Completing the square for a well between two plateaus

(a) A particle on the line has H = −d²/dx² + V with V = (1/2) tanh³x + 4 tanh²x (ħ²/2m = 1). E₀ is its lowest energy. Bound E₀ from below by factorizing H, and from above by a trial state.
(b) As in (a), with V = (1/2) tanh³x + 8 tanh²x.
(c) As in (a), with V = (1/2) tanh³x + 60 tanh²x.

Bounds are rounded outwards (lower ones down, upper ones up). Gaps, and the percentages by which bounds miss, come from the rounded numbers as printed.

(a) Put t = tanh x ∈ (−1, 1), so that t′ = 1 − t² and V = t³/2 + 4t², which tends to 7/2 on the left and 9/2 on the right.

For real W(x), integrating ‖ψ′ + Wψ‖² by parts gives H = A†A + U, with A = d/dx + W and U = V + W′ − W². As A†A ≥ 0, E₀ ≥ inf U, and a number lies under U if the difference can be written with no negative term.

With W = at, U = t³/2 + (−a² − a + 4)t² + a, and inf U is largest near a = 1.44. For W = 23t/16,
  W′ = 23/16 − 23t²/16 and W² = 529t²/256
  U = t³/2 + 127t²/256 + 23/16
  U − 43/30 = t³/2 + 127t²/256 + 1/240 = (t + 1)[t²/2 + (1/256)(1 − t)] + 1/3840 ≥ 0
so E₀ ≥ 43/30 > 1.4333.

Upper bound. The mean energy of any trial state is at least E₀. Take ψ = φ = e^(−x/10) (sech x)^(8/5), so that ψ′/φ = −8t/5 − 1/10. Averaging over the normalized φ², (n + 16/5)⟨tⁿ⁺¹⟩ = n⟨tⁿ⁻¹⟩ − (1/5)⟨tⁿ⟩, so ⟨t⟩ = −1/16, ⟨t²⟩ = 27/112 and ⟨t³⟩ = −97/2912. Then
  kinetic = ⟨64t²/25 + 8t/25 + 1/100⟩ = 108/175 − 1/50 + 1/100 = 17/28
  potential = ⟨t³/2 + 4t²⟩ = −97/5824 + 27/28 = 5519/5824
and E₀ ≤ 17/28 + 5519/5824 = 9055/5824 < 1.5548.

So 1.4333 ≤ E₀ ≤ 1.5548, a gap of 7.8% of the zero-point energy. Numerically (uncertified) E₀ ≈ 1.55348. On the same scale the lower bound misses it by 7.7%, and the upper by 0.085%. In the numerical state, ⟨A†A⟩ makes up 8% of E₀ − 43/30 and ⟨U − 43/30⟩ the other 92%.

(b) Put t = tanh x ∈ (−1, 1), so that t′ = 1 − t² and V = t³/2 + 8t², which tends to 15/2 on the left and 17/2 on the right.

With W = at, U = t³/2 + (−a² − a + 8)t² + a, and inf U is largest near a = 2.28. For W = 57t/25,
  W′ = 57/25 − 57t²/25 and W² = 3249t²/625
  U = t³/2 + 326t²/625 + 57/25
  U − 57/25 = t³/2 + 326t²/625 = t²(t/2 + 326/625) ≥ 0
so E₀ ≥ 57/25 = 2.28.

With W = bt³ + at, U = −b²t⁶ − (2ab + 3b)t⁴ + t³/2 + (−a² − a + 3b + 8)t² + a, and inf U is largest near a = 2.32 and b = −0.0524. For W = 37t/16 − t³/20,
  W′ = 3t⁴/20 − 197t²/80 + 37/16 and W² = t⁶/400 − 37t⁴/160 + 1369t²/256
  U = −t⁶/400 + 61t⁴/160 + t³/2 + 243t²/1280 + 37/16
  U − 37/16 = −t⁶/400 + 61t⁴/160 + t³/2 + 243t²/1280 = (80/243)t²(t + 243/320)² + (1/400)t⁴(t + 1)(1 − t) + 9629t⁴/194400 ≥ 0
so E₀ ≥ 37/16 = 2.3125.

Upper bound. Take ψ = φ = e^(−x/16) (sech x)^(19/8), so that ψ′/φ = −19t/8 − 1/16. Averaging over the normalized φ², (n + 19/4)⟨tⁿ⁺¹⟩ = n⟨tⁿ⁻¹⟩ − (1/8)⟨tⁿ⟩, so ⟨t⟩ = −1/38, ⟨t²⟩ = 305/1748 and ⟨t³⟩ = −347/31464. Then
  kinetic = ⟨361t²/64 + 19t/64 + 1/256⟩ = 5795/5888 − 1/128 + 1/256 = 1443/1472
  potential = ⟨t³/2 + 8t²⟩ = −347/62928 + 610/437 = 87493/62928
and E₀ ≤ 1443/1472 + 87493/62928 < 2.3707.

So 2.3125 ≤ E₀ ≤ 2.3707, a gap of 2.5% of the zero-point energy. Numerically (uncertified) E₀ ≈ 2.37012. On the same scale the lower bounds 2.2800 and 2.3125 miss it by 3.8% and 2.4%, and the upper by 0.024%. In the numerical state, and for the last W, ⟨A†A⟩ makes up 5% of E₀ − 37/16 and ⟨U − 37/16⟩ the other 95%.

(c) Put t = tanh x ∈ (−1, 1), so that t′ = 1 − t² and V = t³/2 + 60t², which tends to 119/2 on the left and 121/2 on the right.

With W = at, U = t³/2 + (−a² − a + 60)t² + a, and inf U is largest near a = 7.23. For W = 289t/40,
  W′ = 289/40 − 289t²/40 and W² = 83521t²/1600
  U = t³/2 + 919t²/1600 + 289/40
  U − 289/40 = t³/2 + 919t²/1600 = t²(t/2 + 919/1600) ≥ 0
so E₀ ≥ 289/40 = 7.225.

Upper bound. Take ψ = φ = (sech x)^(22/3), so that ψ′/φ = −22t/3. Averaging over the normalized φ², (n + 44/3)⟨tⁿ⁺¹⟩ = n⟨tⁿ⁻¹⟩, so ⟨t²⟩ = 3/47 and ⟨t³⟩ = 0. Then
  kinetic = ⟨484t²/9⟩ = 484/141
  potential = ⟨t³/2 + 60t²⟩ = 180/47
and E₀ ≤ 484/141 + 180/47 = 1024/141 < 7.26242.

So 7.22500 ≤ E₀ ≤ 7.26242, a gap of 0.52% of the zero-point energy. Numerically (uncertified) E₀ ≈ 7.262044. On the same scale the lower bound misses it by 0.51%, and the upper by 0.0052%. In the numerical state, ⟨A†A⟩ makes up under 1% of E₀ − 289/40 and ⟨U − 289/40⟩ the rest.